The critical coupling of a confined well in three dimensions

A particle in three dimensions is kept in r < 1, with ∂ψ/∂n = −2ψ at r = 1. It has H = p² − λv, with ħ = 1 and v = 1/r − 1. Enclose the coupling λ₁ above which it has a negative level.

Bounds are rounded outwards (lower ones down, upper ones up), and β is rounded up. Gaps and percentages come from the rounded numbers as printed.

The lowest state f is radial. Here ∇²f = f″ + 2f′/r, with weight r². The wall sets f′(1) = −2f(1). Let G invert f ↦ −∇²f; here Grⁿ = ((n + 4)/2 − rⁿ⁺²)/((n + 2)(n + 3)). Then 1/λ₁ is the top eigenvalue of the positive Birman–Schwinger operator K = Gv. The trace of K is (Gv)(0) = 3/4 − 1/3 = 5/12, so λ₁ ≥ 12/5 = 2.4.

For f > 0 and g = Kf, −∇²g = vf, so Barta's inequality and the Rayleigh quotient of g give inf f/g ≤ λ₁ ≤ ∫vfg/∫vg². Integrals use ∫rⁿ = 1/(n + 3) with the weight.

With f = 2 − r², vf = 2/r − 2 − r + r² and g = (1/120)h, where h = 93 − 120r + 40r² + 10r³ − 6r⁴.
  (93 − 120r + 40r² + 10r³ − 6r⁴)(f/g − 5/2) = 15/2 + 300r − 220r² − 25r³ + 15r⁴ = 15r²(r − 5/6)² + r(300 − 2765r/12) + 15/2 ≥ 0
  ∫vfh = 93 − 142 + 227/4 + 153/5 − 32 + 6 + 2 − 2/3 = 821/60
  ∫vh² = 8649/2 − 10323 + 11040 − 5916 + 2912/3 + 4156/7 − 655/2 + 260/9 + 78/5 − 36/11 = 1398464/3465
So λ₁ ≥ 5/2 = 2.5 and λ₁ ≤ 120·(821/60)/(1398464/3465) < 4.07.

By the trace, K's other eigenvalues are at most 5/12 − 699232/2844765 ≤ 0.18 = β. This f has ∫vf² = 2 − 4/3 − 1 + 4/5 + 1/6 − 1/7 = 103/210, and Temple's inequality for K gives λ₁ ≥ (∫vfg − β∫vf²)/(∫vg² − β∫vfg) = (821/7200 − 0.18·(103/210))/(21851/779625 − 0.18·(821/7200)) > 3.43.

So 3.43 ≤ λ₁ ≤ 4.07, a gap of 16% of λ₁ itself. Numerically (uncertified) λ₁ ≈ 4.000. On the same scale the lower bounds 2.40, 2.50 and 3.43 miss it by 40%, 38% and 14%, and the upper by 1.8%.